A local average in the Blume–Capel model on the medial martini lattice

The infinite medial martini lattice has sites A to F in each cell (x,y). The bonds are A–B, A–C, A–E(1,−1), A–F(0,−1), B–C, B–D, B–E, C–D, C–F, D–E, D–F, E–F(−1,0) and their translates, where a bare letter means cell 0. Each site has a spin σ = +1, 0 or −1. The Boltzmann weight has a factor (2/3)^(σᵢσⱼ) for each bond and (2/3)^(σᵢ²) for each site. Bound ⟨σᵢ²⟩ on site F, averaged over the lattice's symmetries, in any periodic Gibbs state.

Bounds are rounded outwards (lower ones down, upper ones up), and the gaps between them come from the printed numbers.

Averaging over lattice symmetries and reversing all spins keeps a state Gibbs. In a Gibbs state any finite set of free sites has Boltzmann probabilities given its boundary (the Dobrushin–Lanford–Ruelle equations), but the boundary's distribution is unknown. So any quantity's average lies between its least and greatest conditional mean, and terms that average to zero by symmetry may be added to it first. The tables give these conditional means, with one boundary state for each distinct row of means, and in each ⟨X⟩ is the wanted average.

Let site 0 = A be free, with the boundary 1 = B, 2 = C, 3 = E(1,−1), 4 = F(0,−1). Take X = σ₀², Y = (σ₀σ₃ + σ₀σ₄)/2 and V = σ₃σ₄. By symmetry ⟨Y⟩ = ⟨V⟩.
boundary | odds +:0:− | X | Y | V | X + (1/19)(Y − V)
++++ | 256:1944:6561 | 0.7781 | −0.7197 | 1 | 0.688
+++0 | 64:324:729 | 0.710 | −0.298 | 0 | 0.694
+++− | 16:54:81 | 97/151 | 0 | −1 | 1994/2869
++00 | 16:54:81 | 97/151 | 0 | 0 | 0.642
++0− | 4:9:9 | 13/22 | 5/44 | 0 | 0.597
++−− | 2:3:2 | 4/7 | 0 | 1 | 0.519
+0++ | 64:324:729 | 0.710 | −0.595 | 1 | 0.626
+0+0 | 16:54:81 | 97/151 | −65/302 | 0 | 0.631
+0+− | 4:9:9 | 13/22 | 0 | −1 | 0.644
+000 | 4:9:9 | 13/22 | 0 | 0 | 0.591
+00− | 2:3:2 | 4/7 | 0 | 0 | 0.571
+0−− | 9:9:4 | 13/22 | −5/22 | 1 | 0.526
+−++ | 16:54:81 | 97/151 | −65/151 | 1 | 0.567
+−+0 | 4:9:9 | 13/22 | −5/44 | 0 | 0.585
+−+− | 2:3:2 | 4/7 | 0 | −1 | 0.624
X is least at ++−−, +00− and +−+−, so ⟨X⟩ ≥ 4/7. X + (1/19)(Y − V) is greatest at +++−, so ⟨X⟩ ≤ 1994/2869.

Let sites 0 = E(1,−1) and 1 = A be free, with the boundary 2 = B(1,−1), 3 = D(1,−1), 4 = F(0,−1), 5 = B, 6 = C. Take X = (σ₀² + σ₁²)/2, Y = σ₀σ₁ and V = (σ₀σ₄ + σ₁σ₄)/2. By symmetry ⟨Y⟩ = ⟨V⟩.
boundary | X | Y | V | X − (1/17)(Y − V)
+++++ | 0.6757 | 0.1945 | −0.5082 | 0.634
++++0 | 0.6522 | 0.0941 | −0.4276 | 0.622
++++− | 0.643 | −0.029 | −0.333 | 0.625
+++0− | 0.652 | −0.164 | −0.233 | 0.648
+++−− | 0.6797 | −0.294 | −0.140 | 0.689
++0++ | 0.6264 | 0.0301 | 0 | 0.625
++0+0 | 0.613 | −0.053 | 0 | 0.616
++0+− | 0.6186 | −0.1484 | 0 | 0.627
++00− | 0.643 | −0.246 | 0 | 0.657
++0−− | 0.678 | −0.335 | 0 | 0.698
++−++ | 79/133 | −0.089 | 0.181 | 0.610
++−+0 | 563/950 | −13/95 | 17/190 | 0.606
++−+− | 69/113 | −65/339 | 0 | 0.622
++−0− | 0.6425 | −0.2463 | −37/475 | 0.652
+0++0 | 0.6264 | 0.0301 | −0.3534 | 0.604
+0++− | 0.613 | −0.053 | −0.265 | 0.601
+0+0− | 0.6186 | −0.1484 | −0.1691 | 0.617
+00+0 | 79/133 | −0.089 | 0 | 0.599
+00+− | 563/950 | −13/95 | 0 | 0.601
+0−+0 | 88/151 | −20/151 | 0 | 0.591
+0−+− | 563/950 | −13/95 | −17/190 | 0.595
+−++− | 79/133 | −0.0889 | −0.1811 | 0.58856
X − (1/17)(Y − V) is least at +−++−, so ⟨X⟩ ≥ 0.5885. X is greatest at +++−−, so ⟨X⟩ ≤ 0.6797.

Using every such identity gives a linear program for the boundary states' probabilities. Each row below adds one set of free sites, which replaces any that it contains. Gaps are relative to |⟨σᵢ²⟩ − 2/3|, the distance from random states, which is 0.0577 at the last row's midpoint.
region added | unknowns | ⟨σᵢ²⟩ ≥ | ⟨σᵢ²⟩ ≤ | gap | time
each single site | 50 | 0.571 | 0.628 | 99% | 0.02 s
B, C | 53 | 0.574 | 0.627 | 92% | 0.01 s
E(1,−1), A | 98 | 0.596 | 0.619 | 40% | 0.02 s
A, B | 220 | 0.6044 | 0.6128 | 15% | 0.08 s
B, C, D | 198 | 0.6044 | 0.6128 | 15% | 0.06 s
A, B, C | 146 | 0.6048 | 0.6123 | 13% | 0.04 s
A, B, C, D | 95 | 0.6048 | 0.6121 | 13% | 0.03 s
A, B, C, D, E | 140 | 0.6072 | 0.6102 | 5.2% | 0.1 s
A, B, C, D, E, F | 146 | 0.6077 | 0.6102 | 4.3% | 0.3 s

In row 7, the range is [0.5893, 0.6739] from one region and its own symmetries alone, [0.5904, 0.6420] with identities between single sites and [0.6048, 0.6125] with those between pairs. With the weight (2/3)^(σᵢσⱼ) changed to w^(σᵢσⱼ), row 7 gives [0.7302, 0.7512] at w = 1/3, [0.6548, 0.6706] at w = 1/2, [0.5827, 0.5848] at w = 4/5 and [0.5757, 0.5764] at w = 7/8.